The saturation field of the spin-½ Heisenberg chain of edge-sharing pentagons

Each cell n ∈ ℤ has spins aₙ, bₙ and cₙ of length ½ (ħ = 1), and

H = H₀ − h Sᶻ_total, with H₀ = Σₙ [aₙ·bₙ₊₁ + bₙ·cₙ + cₙ·aₙ₊₁ + 0.5 aₙ·bₙ].

Bracket h_sat, the least h at which the polarized state is a ground state.

Bounds are rounded outwards (lower ones down, upper ones up), but values after ≈ are rounded to the nearest.

The polarized state has ⟨H₀⟩ = 3 × 1/4 + 0.5 × 1/4 = 0.875 per cell. A magnon (one spin lowered by a step) of momentum k costs an eigenvalue of h + T, where the Hermitian matrix T has

T_aa = −1.25, T_bb = −1.25, T_cc = −1, T_ab = 0.25 + 0.5 e^(ik), T_ac = 0.5 e^(−ik), T_bc = 0.5.

With u = cos k, det(h + T) = h³ − 3.5h² − 0.25uh + 3.25h + 0.5u² + 0.375u − 0.875. This is h(h − 2)(h − 1.5) at k = 0 and (h − 1.5)(h² − 2h + 0.5) at k = π. Over all k, the largest root in h occurs at k ≈ 0.443π. Below it a magnon lowers the energy, so h_sat ≥ h₁ ≈ 2.21364.

For each spin let ν = ½ − Sᶻ and β = S⁺. Then, summing the quadratic form over sites, H = const + β†(h + T)β + V, with

V = Σₙ [ν(aₙ)ν(bₙ₊₁) + ν(bₙ)ν(cₙ) + ν(cₙ)ν(aₙ₊₁) + 0.5 ν(aₙ)ν(bₙ)].

Every part is nonnegative at h₁, so h_sat = h₁ exactly.

For comparison, H is the sum of the translates of

K = a₁·b₂ + b₁·c₁ + c₁·a₂ + (1/4) (a₁·b₁ + a₂·b₂) − h[(1/2) (aᶻ₁ + aᶻ₂ + bᶻ₁ + bᶻ₂) + cᶻ₁],

whose polarized state lies below all its states with 1, 2, 3 and 4 magnons beyond h ≈ 2.30902, 2.115, 1.628 and 0.716 respectively (no larger number needs more than the highest of these), so h_sat ≤ 2.310. Adding to K the best terms that cancel between translates gives 2.21365.

With coupling g on aₙ·bₙ, and 2, 3 and 4 magnons kept within spans of only 32, 16 and 10 sites, which can understate or hide their binding:

g | h₁ | reached at | from 2 to 4 magnons | best upper bound on c₁…c₃
−0.5 | 1.8678 | k ≈ 0.529π | 1.8695 (N = 2) | 1.8914
0.25 | 2.0943 | k ≈ 0.476π | not needed | 2.0943
0.75 | 2.3624 | k ≈ 0.395π | not needed | 2.3624
1 | 2.5431 | k ≈ 0.325π | not needed | 2.5432
1.5 | 3 | k = 0 | not needed | 3.0001
2 | 3.5 | k = 0 | not needed | 3.5001